Ising ring of six spins with a mode that stretches one bond and shortens another

With Pauli matrices X, Y, Z, and no cut-off on the quanta, whose energy is the unit,
H = h + a†a + gV(a + a†), g = 1,
h = 0.25(X₁ + X₂ + X₃ + X₄ + X₅ + X₆) + 0.25(Z₁Z₂ + Z₁Z₆ + Z₂Z₃ + Z₃Z₄ + Z₄Z₅ + Z₅Z₆),
V = Z₂Z₃ − Z₅Z₆.
Enclose the lowest energy E.

Bounds are rounded outwards (lower ones down, upper ones up). Gaps come from the printed numbers.

h has the lowest level −1.932. With |A|² = A†A, dropping |a + gV|² leaves h − V² ≥ −5.004, where
V² = 2 − 2Z₂Z₃Z₅Z₆.
The bound ignores the commutators
C = [h, V] = −0.5i(Y₂Z₃ + Z₂Y₃ − Y₅Z₆ − Z₅Y₆),
D = [V, C] = −X₂ − X₃ − X₅ − X₆,
C†C = 1 + 0.5(X₂X₃ + X₅X₆) − 0.5(Y₂Z₃Y₅Z₆ + Y₂Z₃Z₅Y₆ + Z₂Y₃Y₅Z₆ + Z₂Y₃Z₅Y₆).

Eigenstates have ⟨[H, Va]⟩ = ⟨(C − V)a − gV²⟩ = 0. Adding cg times this and its adjoint turns the square into |a + g(1 − c)V − gcC|², and leaves h − g²[(1 + c²)V² − c(1 − c)D + c²C†C]. Its lowest level, a lower bound on E for any c, is at least −4.966 at c = 0.03, −4.949 at 0.05, −4.933 at 0.1, −4.975 at 0.15 and −5.100 at 0.2 (near the best of eleven values tried, 20 ms in all). For c = 0.1 the operator is
h − 1.01V² + 0.09D − 0.01C†C = −2.03 + 0.25(X₁ + X₄) + 0.16(X₂ + X₃ + X₅ + X₆) + 0.25(Z₁Z₂ + Z₁Z₆ + Z₂Z₃ + Z₃Z₄ + Z₄Z₅ + Z₅Z₆) − 0.005(X₂X₃ + X₅X₆) + 0.005(Y₂Z₃Y₅Z₆ + Y₂Z₃Z₅Y₆ + Z₂Y₃Y₅Z₆ + Z₂Y₃Z₅Y₆) + 2.02Z₂Z₃Z₅Z₆.

The adiabatic bound works with the coordinate q = (a + a†)/2 instead. The zero-point energy of an oscillator of frequency κ gives a†a ≥ (1 − κ²)q² − (1 − κ)/2, and what is left can be minimized at each q. The lowest level of h + 2qV is concave in q, so it lies above its chords, and its slope is at most 4 in size. At q = 0, ±0.4, …, ±2.4 it is at least −1.932, −2.675, −4.142, −5.698, −7.276, −8.863, −10.454. With κ = 0.05 the worst piece is −0.928 − 3.9675q + 0.9975q² − 0.475, at q ≈ 1.989, so E ≥ −5.349. A finer and wider grid gives −5.348 at κ = 0.05, and a coherent state at q = 2 gives E ≤ −4.862.

Ritz gives −2.682 with 1 quantum, −3.399 with 2, −4.265 with 4, −4.807 with 8 and −4.8661860 with 16. From below, E ≥ x if every 64×64 pivot Fₙ = h + n − x − (n + 1)g²VFₙ₊₁⁻¹V is positive, where a completed square shows Fₙ ≥ n/2 for large n. With that and Ritz at 34 quanta, E is in [−4.8661960, −4.8661959] (0.2 s). Relative to the shift from h's level (≈ 2.93) the gaps are 4.7% (square), 2.3% (commutator) and 16% (adiabatic).

uncertified means | h | V² | D | C†C
lowest level at c = 0 | −1.19 | 3.82 | 1.51 | 0.38
at c = 0.1 | −1.06 | 3.92 | 1.00 | 0.32
Ritz state, with ⟨a†a⟩ ≈ 3.9 | −0.92 | 3.97 | 0.46 | 1.74

As g varies, with the lower bounds on the left:
g | square | commutator (c) | adiabatic (κ) | E | coherent state
0.25 | −2.013 | −1.991 (0.25) | −2.022 (0.82) | [−1.970, −1.969] | −1.931
0.5 | −2.402 | −2.314 (0.2) | −2.462 (0.25) | [−2.201, −2.200] | −2.036
0.75 | −3.387 | −3.288 (0.15) | −3.627 (0.1) | [−3.173, −3.172] | −3.153
1 | −5.004 | −4.933 (0.1) | −5.348 (0.05) | [−4.867, −4.866] | −4.862
1.5 | −9.898 | −9.862 (0.05) | −10.331 (0.05) | [−9.834, −9.833] | −9.832
2 | −16.859 | −16.839 (0.03) | −17.323 (0) | [−16.823, −16.822] | −16.822